Torsional levels of 5-methylfuran-2-carbaldehyde

Let φ be the O–C–C–O dihedral angle of 5-methylfuran-2-carbaldehyde (SMILES Cc1ccc(C=O)o1). In cm⁻¹, on 2π-periodic functions,

H = −(d/dφ)F(d/dφ) + V, F = 1.82 + 0.17 cos φ + 0.13 cos 2φ,
V = 1959 + 116 cos φ − 1979 cos 2φ − 75 cos 3φ + 61 cos 4φ.

V was fitted to MP2/def2-TZVP energies along a relaxed scan (rms error 7 cm⁻¹), and F to the inverse reduced moment of inertia; the rounded numbers define H. Let E₀ < E₁ < … be the levels whose states are even in φ. Bound the ground level E₀ and the spacings above it, and find what they prove about the shape of 5-methylfuran-2-carbaldehyde. All claims are about this model, not about experiment.

Bounds, including derived ones, the tabulated min U and any figure marked "at least", are rounded outwards (lower ones down, upper ones up). Percentages come from the printed numbers.

Between 0° and 180°, V peaks at 88° (4005.5). The well at 0° has V = 82.000 and V″ = 7499.00, so its harmonic quantum is √(2·2.12000·7499.00) = 178.314 and its harmonic ground level 171.157. The well at 180° has V = 0.000 and V″ = 6381.00, so its harmonic quantum is √(2·1.78000·6381.00) = 150.719 and its harmonic ground level 75.360.

For any S(φ), Barta's inequality with exp S gives E₀ ≥ min U, where U = V − (FS′)′ − FS′². A cosine series S makes U a polynomial in cos φ, whose minimum is checked by Sturm's theorem.

S = −21 cos φ gives U ≈ 1572.0 + 60.4 cos φ − 1609.9 cos 2φ − 60.4 cos 3φ + 75.3 cos 4φ, with the minima 37.5 at 0° and 37.4 at 180°.

S = −22.78 cos φ + 4.8 cos 2φ gives a U with the minima 74.410 at 0° and 74.386 at 174°.

S = −34.7262 cos φ + 4.85999 cos 2φ + 1.333977 cos 3φ gives a U with the minima 75.04545 at 0°, 75.04553 at 169° and 75.04545 at 180°.

cosines in S | best min U found | distance to the upper bound 75.049254, relative to the zero-point energy 75.0 | time
1 | 37.3 | 50% | 70 ms
2 | 74.38 | 0.89% | 100 ms
3 | 75.0454 | 0.0051% | 200 ms
4 | 75.049204 | 6.7×10⁻⁵% | 300 ms

Excited levels need another argument. Keep cos mφ for m ≤ M. Within the omitted waves H ≥ 1.66m², and only the first 4 of them couple back, so a finite matrix bounds every level from below. That floor passes E₁ only from m ≈ √(170.5/1.66) = 10.1. The upper ends are Ritz values, and the results after this table use M = 40. Rows that would repeat the one above are left out.

M | E₀ | E₁ | time
8 | [−376, 109] | [−323, 210] | 8 ms
16 | [−36, 76] | [54, 171] | 10 ms
24 | [75.04868, 75.04945] | [170.50690, 170.50775] | 20 ms
32 | [75.049253, 75.049254] | [170.507562, 170.507563] | 30 ms

In this table Barta's bound with 4 cosines is passed at M = 32. The lowest harmonic level, 75.360, is too high by at least 0.31.

With E₁ in [170.507562, 170.507563], the spacing E₁ − E₀ is 95.458 to 95.459. The same truncation works in the other sector, where the bounds are subtracted before rounding. Among sin mφ, the lowest level is 149.80 to 149.81 above E₀. E₀ is about 3930.5 below the lowest peak, at 88°.

Which levels belong to the well at 0°? A Ritz vector's residual, over the certified distance to the neighbouring levels, bounds the error in any probability (Davis–Kahan), here by 5×10⁻⁸. The weights from 0° to 88°, with its symmetric images, are:

level | energy | weight
E₀ | [75.049253, 75.049254] | ≤ 0.001
E₁ | [170.507562, 170.507563] | ≥ 0.999

So E₁ is the first of these levels to lie mostly in that range, and it is below the well's rim, 4005.5. That conformer of 5-methylfuran-2-carbaldehyde is 95.458 to 95.459 cm⁻¹ above the ground level. Against the well at 180°, the minima alone would say 82.00, and the harmonic levels 95.80.

Gaps and ratios use the printed bounds unless stated. Intermediate decimals and uncertified values are each rounded from full precision.